Making a bootstrap see the offset charge of a Cooper-pair box with Josephson energy −6 cos φ

An island has H = 4(n − g)² + V in units of e²/2C, with V = −6 cos φ and offset charge g = 0.4. The phase has period 2π, and n = −i d/dφ counts Cooper pairs, with no cut-off. Bound the ground energy E₀.

Bounds, including those on ε and the shift, are rounded outwards (lower ones down, upper ones up). Gaps and percentages come from the printed numbers.

The charging energy is 4n² − 3.2n + 0.64. With u = exp(iφ), n − g has the same commutators as n, so squares alone can't prove more than the ground energy at g = 0. But charges are integers, which makes P = n(n − 1) nonnegative.

The bound that ignores the offset is min ε, where ε is the local energy of any exp F at g = 0. Take
  F = 0.7 cos φ
  ∂F = −0.7 sin φ
  ε = −0.98 − 3.2 cos φ + 0.98 cos 2φ
A sum of squares proves ε ≥ −3.27, so E₀ ≥ −3.27. With more harmonics,
  F = 0.95 cos φ − 0.05 cos 2φ
  ε = −1.825 − 1.82 cos φ + 1.005 cos 2φ − 0.38 cos 3φ + 0.02 cos 4φ
Now ε ≥ −3.01, so E₀ ≥ −3.01. On the charge states −1, 0, 1, 2,
  H = [7.84, −3, 0, 0; −3, 0.64, −3, 0; 0, −3, 1.44, −3; 0, 0, −3, 10.24],
and the vector (0.28, 1, 0.85, 0.2) gives E₀ ≤ −2.767.

Level L imposes ⟨O†O⟩ ≥ 0 on products of up to L of V's exponentials, or up to L − 1 and one charge, and ⟨O†PO⟩ ≥ 0 on products of up to L − 1. The duals are checked exactly. The gap is the distance to the best upper bound, relative to the shift E₀(g) − E₀(0) ≈ 0.0442.

L | free moments | lower bound without P | with P | gap | seconds
1 | 5 | −3.245 | −3.245 | 10 | 0.02
2 | 11 | −2.880 | −2.822 | 0.72 | 0.02
3 | 17 | −2.8438 | −2.7922 | 0.046 | 0.03
4 | 23 | −2.83638 | −2.79031 | 0.0029 | 0.05
5 | 29 | −2.83476 | −2.7901892 | 1.7×10⁻⁴ | 0.07
6 | 35 | −2.834450 | −2.79018227 | 8.8×10⁻⁶ | 0.1

A trial state with |n| ≤ 30 gives E₀ ≤ −2.79018188. At g = 0, the last bound without P and a similar trial state put E₀(0) in [−2.834450, −2.83439188], so the shift lies in [0.0442096, 0.0442682]. At level 2 the heaviest term with P is about 1.8 O†PO, with O ≈ 1 − 0.2u − 0.3u⁻¹, rounded to tenths and without any smaller terms.

kept at level 4 (selected cases) | lower bound | part of the full gain
no P | −2.83638 | 0%
only ⟨P⟩ ≥ 0 | −2.83638 | 0%
⟨O†PO⟩ with up to one exponential | −2.81188 | 53.2%
⟨O†PO⟩ with up to two exponentials | −2.79208 | 96.2%
everything | −2.79031 | 100%

The last optimum without P has ⟨n⟩ = g and ⟨n(n − 1)⟩ = 0.098, so ⟨P⟩ ≥ 0 by itself doesn't exclude it.

As the offset varies:

g | E₀, from level 4 and a trial state
0.1 | [−2.8324, −2.8298]
0.2 | [−2.8192, −2.8177]
0.3 | [−2.80306, −2.80262]
0.5 | [−2.785443, −2.785379]